The best order of 6 unequal parallel dipoles on a ring

6 classical particles move on a circle of radius 1: 2 of kind A (moment q = 1), 2 of kind B (moment q = 2), 1 of kind C (moment q = 3) and 1 of kind D (moment q = 6). A pair at chord distance r adds qq′/r³. Find the order in the ground state, and enclose its energy E₀.

Bounds, including the cost of other orders, are rounded outwards (lower ones down, upper ones up), and the closest rival's energy down and its slack up. Percentages come from the printed bounds.

Clusters first. Each pair is best off diametrically opposite, which gives AA 1 × 0.125, AB 4 × 0.25, AC 2 × 0.375, AD 2 × 0.75, BB 1 × 0.5, BC 2 × 0.75, BD 2 × 1.5, CD 1 × 2.25. So E₀ ≥ 10.625. The sum of a triple's three such pair energies has the minimum (certified as below) AAB 0.943 (×2), AAC 1.286 (×1), AAD 2.255 (×1), ABB 1.503 (×2), ABC 2.027 (×4), ABD 3.503 (×4), ACD 4.675 (×2), BBC 3.057 (×1), BBD 5.142 (×1), BCD 6.659 (×2). Each pair lies in 4 triples, and dividing the total by 4 gives E₀ ≥ 15.35. The 15 clusters of 4, divided by 6, give 21.02. The 6 clusters of 5, divided by 4, give 27.82.

In a fixed cyclic order a pair's angle θ stays between 0 and 2π, and with r = 2 sin(θ/2) its energy has a second derivative of at least (3/32)qq′. Under shifts δ with Σqδ = 0, the pairs' Taylor terms ½ × (3/32)qq′(δ − δ′)² add up to (45/64)Σqδ², as Σq = 15. So trial angles with net torques G (per radian) bound their whole order by E ≥ E_trial − Σ (16/45)G²/q. Take ABBCAD at 0, 50.2, 108.2, 172.2, 228, 294.3 degrees. For each later particle, a row gives the distance, the pair energy and the torque on that particle, each calculated from the angles.
A₁ | 0.848, 3.2751, 10.488 | 1.62, 0.4703, 0.511 | 1.995, 0.3776, 0.039 | 1.827, 0.164, −0.109 | 1.085, 4.699, −10.916
B₂ | 0.97, 4.3879, 11.874 | 1.749, 1.121, 0.932 | 2, 0.2501, 0.007 | 1.695, 2.4634, −2.313
B₃ | 1.06, 5.04, 12.099 | 1.73, 0.3861, 0.336 | 1.997, 1.5064, −0.12
C₄ | 0.936, 3.6601, 10.369 | 1.75, 3.3581, 2.786
A₅ | 1.094, 4.5867, 10.534
particle | G | slack
A₁ | −0.013 | 6.0×10⁻⁵
B₂ | −0.012 | 2.6×10⁻⁵
B₃ | 0.07 | 0.00087
C₄ | −0.085 | 0.00086
A₅ | 0.069 | 0.0017
D₆ | −0.029 | 5.0×10⁻⁵
The rows' pair energies sum to 8.986 + 8.2224 + 6.9325 + 7.0182 + 4.5867. The minimum for ABBCAD is therefore in [35.7422, 35.7459].

trial for ABBCAD | lower | upper | gap/E₀
equal spacing | −33 | 38 | 199%
equilibrium rounded to 5° | 22 | 37 | 42%
equilibrium rounded to 1° | 35.657 | 35.748 | 0.25%
equilibrium rounded to 0.1° | 35.7422 | 35.7459 | 0.010%
Measured from the final upper bound, the cluster bounds leave 70%, 57%, 41% and 22%.

The closest rival, ABCBAD, taken at 0, 50.3, 114.3, 178.2, 228.5, 294.3, has the torques 0.004, 0.101, −0.077, −0.018, 0.064, −0.073, so it can't go below its energy less its slack, 35.7794 − 0.0044 = 35.775. Certifying all 16 orders (up to rotation and reflection) at their equilibria, in interval arithmetic, took 0.03 s.
rank | order | spacings, each to the nearest degree | E, at least
1 | ABBCAD | 50, 58, 64, 56, 66, 66 | 35.74575
2 | ABCBAD | 50, 64, 64, 50, 66, 66 | 35.7793
3 | ABBDAC | 49, 58, 76, 66, 56, 55 | 36.002
4 | ABCABD | 50, 64, 55, 50, 76, 66 | 36.002
5 | ABCADB | 49, 64, 56, 66, 76, 50 | 36.078
6 | ABACBD | 50, 49, 55, 64, 76, 65 | 36.088
7 | AACBBD | 42, 54, 64, 58, 76, 65 | 36.125
8 | ABDBAC | 50, 76, 76, 50, 55, 55 | 36.237
9 | AABCBD | 42, 49, 63, 64, 76, 65 | 36.295
10 | ABBACD | 50, 57, 49, 55, 83, 65 | 36.328
11 | ABABCD | 50, 49, 49, 64, 83, 65 | 36.480
12 | AABBCD | 42, 49, 58, 64, 83, 65 | 36.578
13 | AABDBC | 42, 49, 75, 76, 64, 54 | 36.588
14 | ABABDC | 49, 49, 49, 75, 83, 54 | 36.695
15 | AABBDC | 41, 49, 58, 76, 83, 54 | 36.88
16 | AABCDB | 41, 49, 63, 83, 75, 49 | 37.01
The first equilibrium's energy is at most 35.74576. So 35.74575 ≤ E₀ ≤ 35.74576, and the ground state is ABBCAD. Any inequivalent order costs at least 0.033 more, about 0.092% of E₀.